Cutting a C₁₄H₁₄ non-Kekulé diradical with one hexagon into fragments: lower bounds in the Hubbard model

The molecule is C₁₄H₁₄, with the SMILES [CH2]C(=C)c1cc(C(=C)C=C)ccc1[CH2]. Its 14 carbons, numbered in that order, have one π orbital each, and the 14 bonds are 1–2–3, 4–5–6–7–8, 9–10, 11–12–13–14, 2–4, 4–13, 6–11 and 7–9. The Hamiltonian is H = −t Σ hᵢⱼ + U Σ nᵢ↑nᵢ↓, where hᵢⱼ = Σσ (c†ᵢσ cⱼσ + h.c.) hops along a bond. Here t = 1 and U = 12, so energies are in units of t.

We bound E₀, the lowest energy of this finite lattice model with 14 π electrons, using interacting pieces of at most six atoms.

Bounds are rounded outwards (lower ones down, upper ones up). Gaps and percentages come from the printed numbers.

From above, the best determinant found, with Sᶻ = 1, gives −2.311 and a matrix-product state of bond dimension 200 gives E₀ ≤ −3.060, with a hopping energy of −5.97. For a lower bound, put xᵢ = nᵢ − 1 and qᵢ = xᵢ²/2. Since Σxᵢ = 0, the on-site terms equal 12Σqᵢ. If H is cut into pieces, E₀ is at least the sum of their lowest eigenvalues, each taken over all electron numbers N and spins S (Anderson's bound).

Start with the bonds. Each term is shared equally among those of the 14 pieces that contain it. Like pieces share a row.

piece | how many | N, S | energy ≥
−h₁₂ + 12q₁ + 4q₂ | 4 | 2, 0 | −0.47214
−h₂₄ + 4(q₂ + q₄) | 3 | 2, 0 | −0.82843
−h₄₅ + 4q₄ + 6q₅ | 5 | 2, 0 | −0.70157
−h₉,₁₀ + 6q₉ + 12q₁₀ | 1 | 2, 0 | −0.42443
−h₁₁,₁₂ + 6(q₁₁ + q₁₂) | 1 | 2, 0 | −0.60556

So E₀ ≥ −4×0.47214 − 3×0.82843 − 5×0.70157 − 0.42443 − 0.60556 = −8.91169. The pieces' ground states disagree: ⟨q₂⟩ is 0.026 in {1, 2} but 0.073 in {2, 4} (the symmetry-averaged trial state has 0.024). Moving a little of a term to the piece where it contributes the higher energy raises the sum.

The next table tunes the shares, then adds a free-electron piece that spans the whole graph (its minimum is −Σ|one-electron levels|), and then lets overlapping pieces trade terms Sᵢ·Sⱼ, xᵢxⱼ and longer hops that cancel in the sum. A piece that lies inside a larger one is dropped. A linking piece is a bond that those rings miss, with its neighbours if that makes at most six.

pieces | how many | atoms in each | equal | tuned | free piece | trades | gap/hopping energy | seconds
bonds | 14 | 2 | −8.912 | −8.478 | −8.478 | −8.478 | 91% | 2.2
stars (an atom and its neighbours) | 9 | 3–4 | −4.665 | −3.501 | −3.501 | −3.471 | 6.9% | 5.1
connected triples | 19 | 3 | −5.470 | −4.439 | −4.439 | −4.368 | 22% | 11
hexagons with linking pieces | 5 | 4–6 | −4.127 | −3.309 | −3.309 | −3.241 | 3.0% | 32
connected sets of four | 28 | 4 | −5.255 | −3.455 | −3.455 | −3.351 | 4.9% | 54
bonds with all their neighbours | 9 | 4–6 | −4.448 | −3.278 | −3.278 | −3.230 | 2.8% | 38

For the bonds with all their neighbours, the three steps remove 84%, 0% and 3% of the equal shares' gap.

Here is a whole certificate on the bonds with all their neighbours, with the shares from the column “tuned” rounded. A piece's slack is its mean in the trial state less its bound.

piece | copies | N, S | energy ≥ | slack
−(h₁₂ + h₂₃) − 0.78h₂₄ − 0.26h₄₅ − 0.2h₄,₁₃ + 12(q₁ + q₃) + 11.9q₂ + 5.74q₄ + 0.38q₅ − 0.04q₁₃ | 1 | 5, 1/2 or 7, 1/2 | −0.725 | 0.036
−0.14h₂₄ − 0.37h₄₅ − 0.15h₄,₁₃ − 0.19h₅₆ + 0.11q₂ + 3.82q₄ + 4.55q₅ + 0.05q₆ + 0.13q₁₃ | 1 | 5, 1/2 | −0.201 | 0.031
−0.08h₂₄ − 0.11h₄₅ − 0.24h₄,₁₃ − 0.13h₁₂,₁₃ − 0.25h₁₃,₁₄ − 0.01q₂ + 2.43q₄ + 0.19q₅ + 0.05q₁₂ + 2.92q₁₃ + 3.22q₁₄ | 1 | 6, 0 | −0.185 | 0.018
−0.26h₄₅ − 0.5h₅₆ − 0.19h₆₇ − 0.22h₆,₁₁ + 0.06q₄ + 6.24q₅ + 5.06q₆ + 0.12q₇ + 0.39q₁₁ | 1 | 5, 1/2 | −0.278 | 0.039
−0.41h₄,₁₃ − 0.39h₁₁,₁₂ − 0.79h₁₂,₁₃ − 0.75h₁₃,₁₄ − 0.05q₄ + 0.27q₁₁ + 9.38q₁₂ + 9.01q₁₃ + 8.78q₁₄ | 1 | 4, 0 or 6, 0 | −0.549 | 0.031
−0.04(h₅₆ + h₆,₁₁) − 0.11h₆₇ − 0.15h₇₈ − 0.06h₇₉ + 0.05q₅ + 0.95q₆ + 1.41q₇ + 2.24q₈ + 0.04q₁₁ | 1 | 6, 0 | −0.094 | 0.008
−0.27h₅₆ − 0.22h₆₇ − 0.6h₆,₁₁ − 0.37h₁₁,₁₂ + 0.59q₅ + 5.89q₆ − 0.02q₇ + 8.08q₁₁ + 0.36q₁₂ | 1 | 5, 1/2 | −0.351 | 0.043
−0.48h₆₇ − 0.85h₇₈ − 0.94h₇₉ − h₉,₁₀ − 0.05q₆ + 10.49q₇ + 9.76q₈ + 12(q₉ + q₁₀) | 1 | 5, 1/2 | −0.786 | 0.008
−0.14h₆,₁₁ − 0.24h₁₁,₁₂ − 0.08h₁₂,₁₃ + 0.1q₆ + 3.22q₁₁ + 2.21q₁₂ − 0.02q₁₃ | 1 | 3, 1/2 or 5, 1/2 | −0.118 | 0.013

So E₀ ≥ −0.725 − 0.201 − 0.185 − 0.278 − 0.549 − 0.094 − 0.351 − 0.786 − 0.118 = −3.287. The slacks add up to 0.227, which is this certificate's gap, and 19% of that lies in the piece on {5, 6, 7, 11, 12}. The best entry in the table of all the cuts gives −3.230 ≤ E₀ ≤ −3.060.